Density-matrix bounds for SiP as its bond stretches, (7e, 7o)

The bond length is set to r = 1.7, 1.98, 2.4, 2.9, 3.4, 4 and 5 Å. At each point H is the Coulomb Hamiltonian of 7 electrons in the 7 natural orbitals of a ²A₁ CASSCF/cc-pVDZ solution, with 11 inner orbitals (7 a₁, 2 b₁, 2 b₂) kept full. The orbitals are instead those of ²B₁ at 2.4, 2.9, 3.4, 4 and 5 Å. This finite model is defined by its integrals in double precision, and its lower bounds say nothing about the continuum.

Orbitals at 1.98 Å (C2v labels; main atomic weights):
1 (a₁): σ; Si 3s 52%, P 3p 29%
2 (b₁), 3 (b₂): π; P 3p 60%, Si 3p 39%
4 (a₁): σ; Si 3p 46%, P 3p 34%
5 (b₁), 6 (b₂): π*; Si 3p 60%, P 3p 39%
7 (a₁): σ*; Si 3p 35%, P 3p 28%, non-valence 15%

E(r) is H's lowest doublet eigenvalue, in millihartree (mEh) from −629.569 hartree. The correlation energy will mean its depth below Φ, the high-spin determinant of these orbitals with most weight in that state. How do the lower bounds hold up along this path, and what do they prove about its shape?

Energy bounds are rounded outwards (lower ones down, upper ones up). The gaps and percentages that follow come from the printed numbers.

⟨H⟩ is linear in the one- and two-electron density matrices (the moments), so its minimum under conditions that every state obeys is a lower bound, here certified in interval arithmetic. The minimizing moments are called the optimum. With annihilators a, occupations n = a†a and their total N, ⟨B†B⟩ ≥ 0 for any linear combination B of monomials aa (D), a†a† (Q) or a†a (G). For aaa (T1) or a†aa (T2), the three-electron terms cancel in ⟨B†B + BB†⟩ ≥ 0. With S_z = S = 1/2, the sum rules are ⟨X(N↑ − 4)⟩ = ⟨X(N↓ − 3)⟩ = ⟨XS₊⟩ = 0 for X = 1 or a†a.

Full CI gives the trial state Ψ, which is numerically exact, so the gaps below are the lower bounds' own slack.
r | state | natural occupations | weight of Φ | correlation energy | E ≤
1.7 Å | ²A₁ | 1.95 1.95 1.94 1.02 0.06 0.06 0.02 | 0.92 | 75.0 | −15.567
1.98 Å | ²A₁ | 1.94 1.91 1.91 1.02 0.10 0.10 0.03 | 0.88 | 92.9 | −93.140
2.4 Å | ²B₁ | 1.96 1.93 1.82 0.99 0.18 0.07 0.05 | 0.84 | 86.3 | −79.685
2.9 Å | ²B₁ | 1.95 1.84 1.48 1.00 0.52 0.16 0.06 | 0.60 | 130 | −34.030
3.4 Å | ²B₁ | 1.96 1.59 1.20 1.00 0.80 0.41 0.05 | 0.35 | 186 | −10.674
4 Å | ²B₁ | 1.96 1.30 1.07 1.00 0.93 0.70 0.04 | 0.21 | 250 | −2.405
5 Å | ²B₁ | 1.96 1.09 1.01 1.00 0.99 0.91 0.04 | 0.14 | 318 | −0.115
At 2.9 Å, 3.4 Å, 4 Å and 5 Å, Φ is a poor reference. It may lie well above the Hartree–Fock determinant, which would make the relative gaps there look smaller.

Lower bounds, with each gap as a share of the correlation energy:
r | DQ | DQG | DQG+T1 | DQG+T1+T2
1.7 Å | −357 (455%) | −25.63 (13%) | −19.32 (5.0%) | −15.991 (0.57%)
1.98 Å | −557 (499%) | −109.50 (18%) | −100.16 (7.6%) | −94.057 (0.99%)
2.4 Å | −717 (738%) | −99.22 (23%) | −87.24 (8.8%) | −80.721 (1.2%)
2.9 Å | −912 (675%) | −49.11 (12%) | −40.52 (5.0%) | −35.328 (1.0%)
3.4 Å | −1048 (558%) | −20.82 (5.5%) | −13.94 (1.8%) | −11.340 (0.36%)
4 Å | −1164 (465%) | −9.05 (2.7%) | −3.282 (0.35%) | −2.562 (0.063%)
5 Å | −1298 (408%) | −4.80 (1.5%) | −0.272 (0.049%) | −0.126 (0.0035%)
mean seconds | 0.3 | 0.5 | 1.1 | 5.9

Next is the DQG optimum, uncertified. An eigenvalue is the least value of a condition's mean square over B with coefficients of norm 1 (– if above −10⁻⁵). At 1.98 Å and 2.4 Å another doublet is so close that the optimum may resemble a mixture of states.
r | DQG gap | largest difference from Ψ's occupations | T1 eigenvalue | T2 eigenvalue | gap closed by T1
1.7 Å | 10.063 | 0.022 | −0.013 | −0.018 | 63%
1.98 Å | 16.36 | 0.18 | −0.024 | −0.031 | 57%
2.4 Å | 19.535 | 0.21 | −0.037 | −0.043 | 61%
2.9 Å | 15.08 | 0.065 | −0.036 | −0.040 | 57%
3.4 Å | 10.146 | 0.041 | −0.037 | −0.055 | 68%
4 Å | 6.645 | 0.050 | −0.039 | −0.063 | 87%
5 Å | 4.685 | 0.030 | −0.044 | −0.074 | 97%

At 1.98 Å, Ψ has the leading weights |2221000⟩ 0.880, |2111110⟩ 0.020, |2021200⟩ 0.019 (digits are occupations of that point's natural orbitals, in order). The DQG optimum violates T1, for example on orbitals 1 [σ], 2 [π] and 5 [π*]. Take B₁ = a₅↓a₁↓a₁↑ and B₂ = a₅↓a₂↓a₂↑ (braces are anticommutators).
rounded mean of | Ψ | DQG
{B₁†, B₁} = n₁↑n₁↓n₅↓ + (1−n₁↑)(1−n₁↓)(1−n₅↓) = 1 − n₁↑ − n₁↓ − n₅↓ + n₁↑n₁↓ + n₁↑n₅↓ + n₁↓n₅↓ | 0.038 | 0.034
{B₂†, B₂} = n₂↑n₂↓n₅↓ + (1−n₂↑)(1−n₂↓)(1−n₅↓) | 0.005 | −0.002
{B₁†, B₂} = [n₅↓ + (1−n₅↓)]a†₁↑a†₁↓a₂↓a₂↑ = a†₁↑a†₁↓a₂↓a₂↑ | 0.011 | 0.016
The last column's −0.002 for B₂ is already impossible, and the cross term makes it worse. For B = B₁ − 2B₂, ⟨B†B + BB†⟩ = 0.034 − 4×0.002 − 4×0.016 = −0.038, against 0.014 in Ψ. Alone, this 2×2 block gives E ≥ −109.48, closing 0.1% of the gap.

That optimum also violates T2, for example on orbitals 3 [π] and 5, 6 [π*]. For B = a†₅↑a₆↓a₃↓, {B†, B} = n₃↓(1−n₅↑)n₆↓ + (1−n₃↓)n₅↑(1−n₆↓) = n₅↑ − n₃↓n₅↑ + n₃↓n₆↓ − n₅↑n₆↓ has the mean 0.005 in Ψ, but −0.011 in that optimum. Alone, this inequality gives E ≥ −109.48, closing 0.1% of the gap.

At 2.4 Å, where the DQG gap is largest in mEh, Ψ has the leading weights |2221000⟩ 0.842, |2201200⟩ 0.057, |2211100⟩ 0.020. The DQG optimum violates T1, for example on orbitals 4 [π] and 6 [π*]. For B = a₆↑a₄↓a₄↑, {B†, B} = n₄↑n₄↓n₆↑ + (1−n₄↑)(1−n₄↓)(1−n₆↑) = 1 − n₄↑ − n₄↓ − n₆↑ + n₄↑n₄↓ + n₄↑n₆↑ + n₄↓n₆↑ has the mean 0.005 in Ψ, but −0.018 in that optimum. Alone, this inequality gives E ≥ −99.09, closing 0.7% of the gap.

That optimum also violates T2, for example on orbitals 3, 4 [π] and 6 [π*]. For B = a†₃↓a₆↑a₄↑, {B†, B} = (1−n₃↓)n₄↑n₆↑ + n₃↓(1−n₄↑)(1−n₆↑) = n₃↓ − n₃↓n₄↑ − n₃↓n₆↑ + n₄↑n₆↑ has the mean 0.005 in Ψ, but −0.009 in that optimum. Alone, this inequality gives E ≥ −99.20, closing 0.1% of the gap.

At 5 Å, Ψ has the leading weights |2111110⟩ 0.161, |2221000⟩ 0.143, |2201200⟩ 0.137. The DQG optimum violates T1, for example on orbitals 2 [σ], 3 [π] and 5 [π*]. Take B₁ = a₅↓a₃↑a₂↓ and B₂ = a₅↑a₃↓a₂↓.
rounded mean of | Ψ | DQG
{B₁†, B₁} = n₂↓n₃↑n₅↓ + (1−n₂↓)(1−n₃↑)(1−n₅↓) = 1 − n₂↓ − n₃↑ − n₅↓ + n₂↓n₃↑ + n₂↓n₅↓ + n₃↑n₅↓ | 0.056 | 0.126
{B₂†, B₂} = n₂↓n₃↓n₅↑ + (1−n₂↓)(1−n₃↓)(1−n₅↑) | 0.055 | 0.002
{B₁†, B₂} = [n₂↓ + (1−n₂↓)]a†₃↑a†₅↓a₅↑a₃↓ = a†₃↑a†₅↓a₅↑a₃↓ | 0.055 | 0.064
In the last column the cross term's size exceeds the Cauchy–Schwarz limit √(0.126×0.002) = 0.016. For B = B₁ − 2B₂, ⟨B†B + BB†⟩ = 0.126 + 4×0.002 − 4×0.064 = −0.122, against 0.056 in Ψ. Alone, this 2×2 block gains next to nothing.

One point's lower bound and another's upper bound enclose E(5 Å) − E(1.98 Å), which the trial energies put at 93.025.
conditions | at least | at most | width over that
DQG | −4.80 − (−93.140) = 88.34 | −0.115 − (−109.50) = 109.385 | 23%
DQG+T1 | −0.272 − (−93.140) = 92.868 | −0.115 − (−100.16) = 100.045 | 7.7%
DQG+T1+T2 | −0.126 − (−93.140) = 93.014 | −0.115 − (−94.057) = 93.942 | 1.0%
DQG+T1 proves that 1.98 Å is the lowest of these points in this orbital space, whereas DQG cannot rule out 2.4 Å.